The saturation field of the spin-½ Heisenberg cross-coupled ladder

Each cell n ∈ ℤ has spins aₙ and bₙ of length ½ (ħ = 1), and

H = H₀ − h Sᶻ_total, with H₀ = Σₙ [aₙ·aₙ₊₁ + bₙ·bₙ₊₁ + 2 aₙ·bₙ + 1.5 (aₙ·bₙ₊₁ + bₙ·aₙ₊₁)].

Bracket h_sat, the least h at which the polarized state is a ground state.

Upper bounds are rounded up, after adding a tiny safety margin.

The polarized state has ⟨H₀⟩ = 2 × 1/4 + 2 × 1/4 + 2 × 1.5 × 1/4 = 1.75 per cell. A magnon (one spin lowered by a step) of momentum k costs an eigenvalue of h + T, where the Hermitian matrix T has

T_aa = −3.5 + cos k, T_bb = −3.5 + cos k, T_ab = 1 + 1.5 cos k.

With u = cos k, det(h + T) = (h − 0.5u − 4.5)(h + 2.5u − 2.5). This is h(h − 5) at k = 0 and (h − 5)(h − 4) at k = π. Over all k, the largest root in h occurs at k = 0. Below it a magnon lowers the energy, so h_sat ≥ h₁ = 5, where det(h + T) = −1.25(u − 1)(u + 1).

For each spin let ν = ½ − Sᶻ and β = S⁺. Then, summing the quadratic form over sites, H = const + β†(h + T)β + V, with

V = Σₙ [ν(aₙ)ν(aₙ₊₁) + ν(bₙ)ν(bₙ₊₁) + 2 ν(aₙ)ν(bₙ) + 1.5 [ν(aₙ)ν(bₙ₊₁) + ν(bₙ)ν(aₙ₊₁)]].

Every part is nonnegative at h₁, so h_sat = h₁ exactly.

For comparison, H is the sum of the translates of

K = a₁·a₂ + b₁·b₂ + a₁·b₁ + a₂·b₂ + (3/2) (a₁·b₂ + b₁·a₂) − h[(1/2) (aᶻ₁ + aᶻ₂ + bᶻ₁ + bᶻ₂)],

whose polarized state lies below all its states with 1, 2, 3 and 4 magnons beyond h ≈ 5.00000, 4.000, 1.667 and 0.000, so h_sat ≤ 5.00001.

With coupling g on aₙ·bₙ₊₁ + bₙ·aₙ₊₁, the cluster a₁…b₃ confirms each h₁ as h_sat to 0.00001:

g | h₁ | reached at
−1.5 | 4 | k = π
0.375 | 4 | k = π
0.75 | 4 | k = π
2.25 | 6.5 | k = 0
3 | 8 | k = 0
4.5 | 11 | k = 0